Bazley's bounds for two particles on a 4-sphere, with Rydberg-dressed repulsion

Two spin-½ fermions on the surface of a 4-sphere in ℝ⁵ have H = −½(∇₁² + ∇₂²) + V, with V = 100/(1 + r⁶) along the chord r, for unit radius. E is the lowest level of symmetry ³P°, whose states are functions of r times z₁ − z₂.

Bounds are rounded outwards (lower ones down, upper ones up). Gaps come from the printed numbers.

Write the state as f(r) times the free state with orbital momenta 0 and 1. On f, H = 2 + K + V, and means ⟨…⟩ have the weight r⁵(4 − r²) on [0, 2]. Here Krᵏ = ¼k(k + 8) rᵏ − k(k + 4) rᵏ⁻², so Kr² = −12 + 5r². ⟨Krᵏ⟩ = 0 gives ⟨r²⟩ = 12/5, ⟨r⁴⟩ = 32/5, ⟨r⁶⟩ = 128/7, ⟨r⁸⟩ = 384/7 and ⟨r¹⁰⟩ = 512/3.

K has eigenfunctions f₀ = 1 and f₁ = 1 − (5/12)r², at 0 and 5, and ⟨f₁²⟩ = ⟨1 − (5/6)r² + (25/144)r⁴⟩ = 1 − 2 + 10/9 = 1/9. If P projects on the first n, Schwarz's inequality gives Bazley's V ≥ P(PV⁻¹P)⁻¹P. K plus this smaller operator is an n × n matrix with all other levels untouched, so its levels are lower bounds. V⁻¹ = (1 + r⁶)/100 needs
⟨f₀|1 + r⁶|f₀⟩ = ⟨1 + r⁶⟩ = 1 + 128/7 = 135/7
⟨f₀|1 + r⁶|f₁⟩ = ⟨1 − (5/12)r² + r⁶ − (5/12)r⁸⟩ = 1 − 1 + 128/7 − 160/7 = −32/7
⟨f₁|1 + r⁶|f₁⟩ = ⟨1 − (5/6)r² + (25/144)r⁴ + r⁶ − (5/6)r⁸ + (25/144)r¹⁰⟩ = 437/189.
Normalized, V⁻¹ ≈ [[0.1929, −0.1371], [−0.1371, 0.2081]], which is inverted before rounding.
n = 1 gives the level 100/(135/7) ≈ 5.185, but f₁ stays at 5, so only E − 2 ≥ 5.
For n = 2, inverting and adding K gives [[9.7585, 6.4312], [6.4312, 14.0439]], with lowest eigenvalue 11.9012 − √(2.1427² + 6.4312²) ≈ 5.122 < 12, so E − 2 ≥ 5.122.

Rayleigh–Ritz in the same functions gives upper bounds. Here are the bounds on E − 2, with gaps relative to V's shift of this level, about 5.28.
n | lower | upper | gap
1 | 5.000 | 12.863 | 149%
2 | 5.122 | 5.640 | 9.8%
4 | 5.2756 | 5.2779 | 0.044%
8 | 5.276591 | 5.276609 | 0.00034%
16 | 5.2766037884 | 5.2766037896 | 2.3×10⁻⁸%
Altogether 7.2766037884 ≤ E ≤ 7.2766037896.